The fourth P° level of three bosons on a centre of charge 4, by projecting the repulsion

Three identical spinless bosons of unit mass and charge −1 move around a fixed charge Z = 4. In the continuum and in atomic units, H = Σᵢ(pᵢ²/2 − 4/rᵢ) + Σᵢ<ⱼ 1/rᵢⱼ. The sector P° has L = 1 and odd parity, with multiplets at E₁ ≤ E₂ ≤ …. Enclose E₄.

Bounds and ranges are rounded outwards (lower ends down, upper ends up), with levels without repulsion and the blocks' levels rounded down. The shares kept and each step's gap come from the printed numbers.

Without repulsion the orbitals lie at −8/n², and P° begins with 1s²2p at −18; 1s²3p at −16.889; 1s²4p at −16.5; 1s²5p at −16.32; 1s²6p at −16.223. So E₄ ≥ −16.32. As Z → ∞ the fourth level becomes 1s²5p. The hydrogenic Slater integrals of 1s²5p, in units of Z, are F⁰ = 5/8 for 1s²; F⁰ = 0.03949, G¹ = 0.002787 for 1s5p.

For a projector P on pair functions, Cauchy–Schwarz gives 1/r₁₂ ≥ P(P r₁₂ P)⁻¹P (Bazley). With a single function this replaces ⟨1/r₁₂⟩ by 1/⟨r₁₂⟩. At Z = 4 the three pairs of 1s²5p P° are:
pair | number | ⟨1/r₁₂⟩ | ⟨r₁₂⟩ | share kept
1s² S | 1 | F⁰ = 2.500 | 0.5469 | 73%
1s5p P° | 2 | F⁰ + G¹/3 = 0.1617 | 9.134 | 68%
Summed over pairs, that keeps 2.05 of a repulsion of 2.82.

Let P cover all pairs from 1s, 2p–5p, so that a boson outside this set feels no repulsion. Lower all omitted orbitals of each l to the first of them, written for instance ≥6p (Fox). This comparison Hamiltonian splits into blocks. The inner block, with all three in the set, has 44 states, starting at −14.688, −14.390, −14.281 and −13.952. The others have infinitely degenerate levels. Here are the lowest few, one for each symmetry of the core, which is named by its largest component:
1s² S + ≥6p: −14.160 − 8/36 ≥ −14.383
1s2p P° + ≥2s: −9.190 − 8/4 ≥ −11.190
The first undercuts −13.952, so E₄ ≥ −14.383.

Next we add hydrogenic shells or compact orbitals r^(l+j) exp(−8r), j = 0, 1, …, whose one-boson levels are also replaced by lower bounds. Compact (1,1) means one s and one p in all. At each step E₄ lies above the lesser of the two block columns, and below full CI in the same orbitals, all verified in interval arithmetic. Gaps are relative to 2.586, the best CI energy's rise above −16.32, and times leave out the integrals and the other moves.
step | added | states | inner block's fourth level | lowest other block | CI | gap | seconds | other moves tried, and their gaps
1 | 1s, 2p–5p | 44 | −13.952 | S + ≥6p at −14.383 | −12.597 | 69% | 0.02 | –
2 | 6p–7p | 132 | −14.241 | S + ≥8p at −14.284 | −13.580 | 27% | 0.02 | compact (1,1): 53%
3 | compact (1,1) | 217 | −13.936 | S + ≥8p at −13.980 | −13.642 | 13% | 0.03 | 8p–9p: 26%
4 | compact (2,2,1) | 376 | −13.820 | S + ≥8p at −13.864 | −13.704 | 6.2% | 0.1 | 8p–9p: 11%
5 | compact (3,3,2,1) | 709 | −13.783 | S + ≥8p at −13.828 | −13.725 | 4.0% | 0.07 | 8p–9p: 4.4%
6 | 8p–9p | 1105 | −13.784 | S + ≥10p at −13.783 | −13.726 | 2.2% | 0.08 | compact (5,4,3,2): 3.2%
7 | compact (5,4,3,2) | 1896 | −13.770 | S + ≥10p at −13.770 | −13.733 | 1.4% | 0.1 | 10p: 2.2%; 3d: 2.2%
8 | compact (7,6,5,4,3) | 4994 | −13.759 | S + ≥10p at −13.759 | −13.734 | 0.97% | 0.3 | 10p: 1.4%; 3d: 1.4%
9 | 10p | 5556 | −13.759 | S + ≥11p at −13.746 | −13.734 | 0.97% | 0.5 | –
Step 2 moves the limiting block's ≥6p to ≥8p, worth 8(1/36 − 1/64) = 0.0972, and the bound, now set by S + ≥8p, gains 0.099. Step 6 moves the limiting block's ≥8p to ≥10p, worth 8(1/64 − 1/100) = 0.0450, and the bound, now set by the inner block, gains 0.044. Thus −13.759 ≤ E₄ ≤ −13.734, from step 9.

These diagnostics are uncertified, and use unrounded values. The last CI state's repulsion of 2.35 comes mainly from the pair symmetries below. The fourth column is the share that the projection misses in each step's own CI state. The last is how far the fourth inner level, whichever state that then is, falls if this symmetry's repulsion is dropped.
symmetry | pairs | repulsion | missed at steps 1–9 | fall
S | 1.00 | 2.19 | 26%, 26%, 6.3%, 2.8%, 1.9%, 1.9%, 1.5%, 1.0%, 1.0% | 2.32
P° | 2.00 | 0.158 | 35%, 1.6%, 1.3%, 0.90%, 0.61%, 0.53%, 0.38%, 0.19%, 0.19% | 0.240
In all 0.023 is missed, 99% of it in S pairs, against a last gap of 0.025. Traces aside, the CI state (in brackets, the inner block's) has 1.998 (1.998) s and 1.002 (1.002) p bosons, and in unscreened orbitals it includes 51% (50%) 1s²7p, 31% (33%) 1s²6p, 10% (9.6%) 1s²5p and 2.8% (2.6%) 1s²8p.

The P° continuum starts at the lowest S level of two bosons, which a separate calculation puts in [−13.656, −13.655]. So E₄ is bound by 0.078 to 0.104. Step 9's other eigenvalues put E₁ in [−14.175, −14.145], E₂ in [−13.900, −13.874] and E₃ in [−13.803, −13.778]. With the inner block's next level in place of its fourth, the best step gives only E₅ ≥ −13.746, which proves no gap above E₄.

Beyond first order, Δ = E₄ + (51/50)Z² − 0.70584Z lies in [−0.263, −0.237]. Projection and CI at other charges give:
Z = 6 (1s, 2p–8p + 25 compact): E₄ in [−32.767, −32.722], Δ in [−0.283, −0.237]
Z = 10 (1s, 2p–9p + 25 compact): E₄ in [−95.273, −95.169], Δ in [−0.332, −0.227]